Proving the ground-state spin of a seven-site cluster with 10 bonds as a hopping varies

The seven sites have one orbital each, and the 10 bonds are 1–2–3–4–5–6, 2–4, 2–6, 3–5, 4–6 and 5–7. The Hamiltonian is H = −t Σ hᵢⱼ + U Σ nᵢ↑nᵢ↓ + V Σ (nᵢ − 1)(nⱼ − 1), where hᵢⱼ = Σσ (c†ᵢσ cⱼσ + h.c.) hops along a bond. Here t = 1, U = 4 and V = 2 on the bonds, so energies are in units of t.

Let H(λ) be this Hamiltonian with the hopping on 2–3, 2–6, 3–5 and 5–6 multiplied by λ. E(S) is the finite model's lowest energy with six electrons and total spin S. Which spin is lowest at each point of 0.8 ≤ λ ≤ 2.4?

Lower bounds are rounded down, intervals where the spin is proved are rounded inwards, and those that contain a crossing outwards. Percentages come from the printed intervals.

Values on a grid prove nothing in between, but each E is a minimum of functions linear in λ, and so is concave. It therefore lies above the chord through any two lower bounds, between their points, and below the straight line ⟨H(λ)⟩ of any one trial state, whose slope is that state's hopping energy on the scaled bonds per unit λ. The lower bounds below come from verified Cholesky factorizations (the numbers of multiplets are 490 for S = 0 and 588 for S = 1; 1.1 s in all), and the lines from the lowest state at each point, rounded upwards.

λ | E(0) ≥ | line above E(0) | E(1) ≥ | line above E(1) | other spins ≥
0.8 | −6.9104 | −5.6328 − 1.5968λ | −6.8074 | −5.0761 − 2.1639λ | −5.2106
1 | −7.2801 | −5.1889 − 2.0911λ | −7.2654 | −4.858 − 2.4072λ | −5.6677
1.05 | −7.3875 | −5.0739 − 2.2033λ | −7.3871 | −4.8037 − 2.4602λ | −5.7886
1.08 | −7.4546 | −5.0052 − 2.2678λ | −7.4614 | −4.7713 − 2.4907λ | −5.8622
1.2 | −7.7412 | −4.7381 − 2.5025λ | −7.7672 | −4.6419 − 2.6043λ | −6.2179
1.5 | −8.5617 | −4.1611 − 2.9336λ | −8.5855 | −4.3232 − 2.8414λ | −7.2078
1.65 | −9.0134 | −3.9255 − 3.0835λ | −9.0193 | −4.1669 − 2.9408λ | −7.7200
1.7 | −9.1687 | −3.8539 − 3.1262λ | −9.1671 | −4.1153 − 2.9715λ | −7.8928
1.8 | −9.4853 | −3.7198 − 3.2029λ | −9.4673 | −4.0131 − 3.03λ | −8.2409
2.4 | −11.5073 | −3.1052 − 3.5008λ | −11.3744 | −3.433 − 3.3089λ | −10.3894

The lines above E(0) from λ = 1.8 and 2.4 meet at λ ≈ 2.0631, at a height of −10.3277. The nearest rival chord, under E(1), is at −10.3036 there and clears both ends too, so S = 0 on that whole interval. Between λ = 1.7 and 1.65, the chord under E(1) minus the line −3.8539 − 3.1262λ above E(0) goes from 0.00134 to −0.00717, which gives S = 0 from 1.7 down to 1.6922. Between λ = 1.5 and 1.65, the chord under E(0) minus the line −4.3232 − 2.8414λ above E(1) goes from 0.0236 to −0.00189, which gives S = 1 from 1.5 up to 1.638. The points were chosen one at a time, each near the middle of a long stretch that was still open. Using every interval's chords and the lines from its two ends, they decide this much:

point added | proved | share of the range left open
0.8 and 2.4 | S = 0 on (0.8, 0.88) and (2.2, 2.4) | 83%
1.5 | S = 0 on (0.8, 0.9) and (2.07, 2.4); S = 1 on (1.46, 1.55) | 68%
1.2 | S = 0 on (0.8, 0.92) and (2.07, 2.4); S = 1 on (1.16, 1.55) | 48%
1.8 | S = 0 on (0.8, 0.92) and (1.74, 2.4); S = 1 on (1.16, 1.59) | 24%
1 | S = 0 on (0.8, 1.03) and (1.74, 2.4); S = 1 on (1.12, 1.59) | 15%
1.65 | S = 0 on (0.8, 1.034) and (1.713, 2.4); S = 1 on (1.114, 1.678) | 7.2%
1.08 | S = 0 on (0.8, 1.041) and (1.713, 2.4); S = 1 on (1.059, 1.678) | 3.3%
1.7 | S = 0 on (0.8, 1.041) and (1.693, 2.4); S = 1 on (1.059, 1.686) | 1.6%
1.05 | S = 0 on (0.8, 1.0509) and (1.6922, 2.4); S = 1 on (1.0527, 1.6862) | 0.49%

The singlet and the triplet cross somewhere in 1.0509 ≤ λ ≤ 1.0527. At λ = 1.05 their lines' slopes are −2.2033 and −2.4602, so raising λ favours the triplet. The triplet and the singlet cross somewhere in 1.6862 ≤ λ ≤ 1.6922. At λ = 1.7 their lines' slopes are −2.9715 and −3.1262, so raising λ favours the singlet.